The 4fπ level of BBe⁸⁺ at R = 3 bohr

An electron in ℝ³ has H = −½Δ − 5/r_A − 4/r_B in atomic units, with A and B fixed 3 apart. In ξ = (r_A+r_B)/3 and η = (r_B−r_A)/3, 4fπ has axial angular momentum m = 1, no node in ξ and 2 nodes in η. We enclose the 4fπ eigenvalue E.

Bounds are rounded outwards (lower ones down, upper ones up). Gaps and percentages come from the printed numbers, unless stated otherwise.

At R = 0 the level is the 4f state of charge 9, at −81/32. 2pπ, 3dπ and 4fπ never cross, so at large R they end at −25/8 (n = 2 on A), −2 (n = 2 on B) and −25/18 (n = 3 on A), 4fπ with parabolic numbers n₁ = 0, n₂ = 1.

With E = −(2/9)p², 2r_Ar_B(H−E) splits into
X = −∂(ξ²−1)∂ + 1/(ξ²−1) + p²(ξ²−1) − 27ξ on ξ > 1 and Y = −∂(1−η²)∂ + 1/(1−η²) + p²(1−η²) − 3η on |η| < 1.
Let α be X's lowest eigenvalue, and β Y's third. Both grow with p, and they cancel at the p of 4fπ. So any p and λ with α ≥ λ ≥ −β prove E ≥ −(2/9)p², and the reverse inequalities prove the reverse.

For a lower bound take p = 3.59 and λ = −19, and put ν = 27/2p = 1350/359 and x = 7.18(ξ−1). Expand in Laguerre functions, f = √x e^(−x/2) Σ cₖLₖ⁽¹⁾(x), whose squared norms go as the binomials C(k+1,1). X is the diagonal 14.36(k+1) − ν(ν−1) − 27, plus D†D with D = x d/dx + x/2 − 991/359, minus 3.59/(x+14.36). D†D is a sum of squares that link neighbouring k. The last term is −1/4 plus more squares, since f²x/(x+14.36) is the minimum of (f−d)² + xd²/14.36 over a second series d with coefficients dₖ. Dropping the squares that reach k ≥ 2 can only lower X + 19. It leaves a diagonal tail ≥ 24.4 and this form, exact in the proof and rounded here:
−4.271c₀² + 20.18c₁² + (2.260c₀ + 2c₁)² + 0.25(c₀ − d₀)² + 0.5(c₁ − d₁)² + 0.03482(d₀ − d₁)².
Gaussian elimination, here and below on the exact form, gives the pivots 0.285 (d₀), 0.870 (c₀), 0.529 (d₁), 0.958 (c₁). Each negative one counts an eigenvalue under λ, and with no negative pivot, α ≥ −19.

On series Σ (2l+1)uₗPₗ⁽¹⁾(η) of associated Legendre functions, Y − 19 has the form Σ C(l+1,2)[(2l+1)(l²+l−22)uₗ² + 3(l+2)(uₗ−uₗ₊₁)² + 12.8881(l+2)(l+3)(uₗ−uₗ₊₂)²/(2l+3)]. Dropping the squares that reach l ≥ 7 leaves a tail ≥ 34 and this symmetric 6×6 band matrix:
l | diagonal | to l+1 | to l+2 | pivot
1 | −20.07 | −9 | −30.93 | −20.1
2 | −84.53 | −36 | −110.5 | −80.5
3 | −5.307 | −90 | −257.8 | 48.5
4 | 692.6 | −180 | −492.1 | 771
5 | 2073 | −315 | – | 381
6 | 6267 | – | – | 4902
With 2 negative pivots, β ≥ 19 and E ≥ −(2/9)(3.59)² ≥ −2.865.

For an upper bound keep every square, but set the coefficients with k ≥ 2 or l ≥ 7 to zero, which can only raise α and β. At p = 3.54, λ = −19.2 and ν = 225/59, X + 19.2 gives
−4.620c₀² + 19.08c₁² + (2.314c₀ + 2c₁)² + 2(1.314c₁)² + 0.25(c₀ − d₀)² + 0.5(c₁ − d₁)² + 0.03531(d₀ − d₁)² + 0.1059d₁²,
which is about −0.93 at (d₀, c₀, d₁, c₁) = (5, 6, −1, −1), so α < −19.2. Y − 19.2 gives Σ C(l+1,2)[(2l+1)(l²+l−22.2)uₗ² + 3(l+2)(uₗ−uₗ₊₁)² + 12.5316(l+2)(l+3)(uₗ−uₗ₊₂)²/(2l+3)]:
l | diagonal | to l+1 | to l+2 | pivot
1 | −21.52 | −9 | −30.08 | −21.5
2 | −90.59 | −36 | −107.4 | −86.8
3 | −21.69 | −90 | −250.6 | 26.7
4 | 657.9 | −180 | −478.5 | 651
5 | 2842 | −315 | – | −387
6 | 7966 | – | – | 9564
With 3 negative pivots, β < 19.2 and E < −2.784.

Keeping N Laguerre and L Legendre terms, and tuning p, gives these bounds on E. The spreads are the distances between the two bounds on α, and on β, at the true p.
N | L | α spread | β spread | lower | upper | gap/(−E) | time
0 | 0 | – | – | −6.65 | none | – | 5 ms
2 | 4 | 0.1 | 5 | −3.40 | −2.73 | 24% | 8 ms
2 | 6 | 0.1 | 0.2 | −2.842 | −2.799 | 1.5% | 7 ms
3 | 8 | 6×10⁻⁵ | 0.0009 | −2.80295 | −2.80281 | 0.0050% | 8 ms
3 | 10 | 6×10⁻⁵ | 1×10⁻⁶ | −2.8028302 | −2.8028219 | 0.00030% | 7 ms
4 | 10 | 1×10⁻⁷ | 1×10⁻⁶ | −2.80282401 | −2.80282378 | 8.2×10⁻⁶% | 8 ms
The first row, with no squares, solves 4p + 13.5/p − 182.25/p² = 18.25. With long cuts but one whole group of squares omitted, the bound is −4.93 without p²(1−η²) (76% too low), −3.31 without D†D (18% too low), −3.22 without 3(1−η) (15% too low) and −2.8082 without the differences of the dₖ (0.19% too low).

Uncertified, the eigenfunctions of X and Y for 4fπ have ⟨ξ⟩ = 1.395, ⟨ξ²⟩ = 2.018, ⟨η⟩ = 0.021 and ⟨η²⟩ = 0.389. So ⟨1/r_A⟩ = (2/3)(1.395 + 0.021)/(2.018 − 0.389) = 0.579, ⟨1/r_B⟩ = (2/3)(1.395 − 0.021)/(2.018 − 0.389) = 0.562. Their unrounded values give ⟨−½Δ⟩ = 2.34 and, by the virial theorem, dE/dR = 0.15.

Stretching BBe⁸⁺ in 4fπ, cuts that reach a gap of 0.01% before rounding give:
R | p | N | L | E
1.5 | 1.8 | 3 | 7 | [−2.7667, −2.7664]
3 | 3.6 | 3 | 8 | [−2.8030, −2.8028]
5 | 5.4 | 3 | 10 | [−2.3629, −2.3627]
8 | 7.9 | 3 | 12 | [−1.9485, −1.9483]
12 | 11 | 3 | 15 | [−1.7473, −1.7472]
25 | 22 | 3 | 21 | [−1.5547, −1.5545]
At R = 3 the level is below both its limits, so neither −81/32 nor −25/18 bounds it from below.